How densely can fermions fill a Landau level with some angular momenta forbidden?

Two species of fermions, in equal numbers, occupy one Landau level of the infinite plane, with magnetic length 1, and m is a pair's relative angular momentum. We bound the greatest filling ν, in particles per flux quantum, at which (a) no like pair has m = 1, and no unlike pair m = 0, 1 or 2; (b) no like pair has m = 1 or 5, and no unlike pair m = 0; (c) no like pair has m = 1, 3 or 5, and no unlike pair m = 0 or 2.

Ceilings on ν are rounded up, and ratios come from the printed numbers.

A particle has on average aₘ ≥ 0 partners of relative angular momentum m in its own species, and bₘ ≥ 0 in the other. The guiding centres Rⱼ have three nonnegative structure factors s = ⟨|Σⱼσⱼ exp(ik·Rⱼ)|²⟩/N, averaged over angles. In s₊, σ = 1 and the mean density's peak is removed; in s₋, σ = ±1 by species; and in sₓ, σ flips the species. With [f] = ∫s f exp(−x/2) dx, x = k² and Laguerre's Lₘ(x),

aₘ = ν − 2(−1)ᵐ + ([Lₘ]₊ + [Lₘ]₋)/2, bₘ = ν + ([Lₘ]₊ − [Lₘ]₋)/2, [Lₘ]ₓ = (−1)ᵐ(2 − bₘ).

The last relation holds because swapping a pair's labels is, by the statistics, swapping its positions. Likewise aₘ = 0 for even m. A nonnegative function has a nonnegative moment, and adding amplitudes until only ν is left caps ν. Interval arithmetic proves each inequality for all x ≥ 0.

(a) a₁ = b₀ = b₁ = b₂ = 0. Laughlin's Π(zᵢ − zⱼ)³, with the species apart, reaches ν = 1/3.
W₊ = 0.6255L₀ + 0.25L₁ + 0.125L₂ = 1.0005 − 0.5x + 0.125x²/2 ≥ 0
W₋ = 0.0005L₀ ≥ 0
Y = 0.001L₀ ≥ 0

x | 0.5 | 1 | 2 | 4 | 7 | 10 | 15
W₊ | 0.766 | 0.563 | 0.251 | 0.001 | 0.563 | 2.251 | 7.563
W₋ | 0.001 | 0.001 | 0.001 | 0.001 | 0.001 | 0.001 | 0.001
Y | 0.001 | 0.001 | 0.001 | 0.001 | 0.001 | 0.001 | 0.001

So 0 ≤ [W₊]₊ + [W₋]₋ + [Y]ₓ = 1.004 − 2.001ν, and ν ≤ 0.5018.

(b) a₁ = a₅ = b₀ = 0. Halperin's state, with powers 7 (like) and 1 (unlike), reaches ν = 1/4.
W₊ = 0.7285L₀ + 0.229L₁ + 0.0665L₂ − 0.0185L₃ − 0.0045L₄ − 0.001L₅ = 1 − 0.2835x − 0.026x²/2 + 0.0465x³/6 − 0.0095x⁴/24 + 0.001x⁵/120 ≥ 0
W₋ = 0.1705L₀ + 0.089L₁ + 0.0465L₂ + 0.0185L₃ + 0.0105L₄ = 0.335 − 0.2795x + 0.165x²/2 − 0.0605x³/6 + 0.0105x⁴/24 ≥ 0
Y = 0.081L₀ − 0.14L₁ + 0.02L₂ + 0.037L₃ + 0.015L₄ = 0.013 − 0.071x + 0.221x²/2 − 0.097x³/6 + 0.015x⁴/24 ≥ 0

x | 0.3 | 0.5 | 1 | 2 | 3.4 | 5.1 | 8.4 | 12.6
W₊ | 0.914 | 0.856 | 0.711 | 0.437 | 0.141 | 0.005 | 0.673 | 3.537
W₋ | 0.258 | 0.215 | 0.128 | 0.032 | 0.001 | 0.014 | 0.010 | 0.768
Y | 0.001 | 0.003 | 0.037 | 0.194 | 0.497 | 0.803 | 0.743 | 0.075

So 0 ≤ [W₊]₊ + [W₋]₋ + [Y]ₓ + 0.03b₄ + 0.001b₅ = 1.84 − 2ν, and ν ≤ 0.9200.

(c) a₁ = a₃ = a₅ = b₀ = b₂ = 0. Halperin's state, with powers 7 (like) and 3 (unlike), reaches ν = 1/5.
W₊ = 0.364L₀ + 0.2255L₁ + 0.169L₂ + 0.1085L₃ + 0.075L₄ + 0.0385L₅ + 0.02L₆ − 0.0005L₇ = 1 − 1.498x + 1.619x²/2 − 1.176x³/6 + 0.55x⁴/24 − 0.148x⁵/120 + 0.0165x⁶/720 + 0.0005x⁷/5040 ≥ 0
W₋ = 0.363L₀ + 0.2255L₁ + 0.168L₂ + 0.1085L₃ + 0.074L₄ + 0.0385L₅ + 0.02L₆ − 0.0005L₇ = 0.997 − 1.492x + 1.612x²/2 − 1.172x³/6 + 0.549x⁴/24 − 0.148x⁵/120 + 0.0165x⁶/720 + 0.0005x⁷/5040 ≥ 0
Y = 0.002L₀ + 0.001L₂ + 0.001L₄ = 0.004 − 0.006x + 0.007x²/2 − 0.004x³/6 + 0.001x⁴/24 ≥ 0

x | 0.5 | 1 | 1.9 | 4 | 6.6 | 10 | 15.5
W₊ | 0.430 | 0.137 | 0.001 | 0.115 | 0.012 | 0.712 | 0.835
W₋ | 0.429 | 0.137 | 0.001 | 0.112 | 0.009 | 0.669 | 0.161
Y | 0.002 | 0.001 | 0.001 | 0.004 | 0.004 | 0.044 | 0.674

So 0 ≤ [W₊]₊ + [W₋]₋ + [Y]ₓ + 0.001a₇ = 1.026 − 2ν, and ν ≤ 0.5130.

Optimized ceilings on ν follow, first from the pair constraints up to a given m, and last with one group of them left out.

Constraints | (a) | (b) | (c) | Time
m ≤ 2 | 0.5001 | – | – | 0.04 s
m ≤ 3 | 0.5001 | – | – | 0.04 s
m ≤ 5 | 0.5001 | 0.9160 | 0.6668 | 0.1 s
m ≤ 7 | 0.4971 | 0.8829 | 0.5001 | 0.1 s
m ≤ 11 | 0.4880 | 0.8801 | 0.4877 | 0.2 s
m ≤ 15 | 0.4877 | 0.8773 | 0.4782 | 0.3 s
m ≤ 19 | 0.4876 | 0.8744 | 0.4753 | 0.5 s
m ≤ 18 without aₘ ≥ 0 | 0.4996 | 0.8778 | 0.4855 | –
m ≤ 19 without bₘ ≥ 0 | 0.5001 | 0.8833 | 0.4753 | –
m ≤ 19 without sₓ ≥ 0 | 0.4876 | 0.8816 | 0.4753 | –

So the greatest filling lies (a) between 1/3 and 0.4876, a ratio of 1.46; (b) between 1/4 and 0.8744, a ratio of 3.50; (c) between 1/5 and 0.4753, a ratio of 2.38. With pair constraints alone, the relaxations' optima begin with these uncertified amplitudes, where 0 means under 0.0005:

m | 0 | 1 | 2 | 3 | 4 | 5 | 6 | 7 | 8 | 9
(a) aₘ | 0 | 0 | 0 | 2.79 | 0 | 0 | 0 | 0 | 0 | 0
(a) bₘ | 0 | 0 | 0 | 1.86 | 1.21 | 0 | 0 | 0 | 0 | 0
(b) aₘ | 0 | 0 | 0 | 4.25 | 0 | 0 | 0 | 0.73 | 0 | 4.10
(b) bₘ | 0 | 2.82 | 0.42 | 0 | 0.34 | 1.42 | 2.00 | 0 | 1.21 | 0.77
(c) aₘ | 0 | 0 | 0 | 0 | 0 | 0 | 0 | 5.51 | 0 | 0.51
(c) bₘ | 0 | 1.22 | 0 | 1.32 | 0.29 | 0.50 | 0.12 | 0.002 | 0.01 | 1.08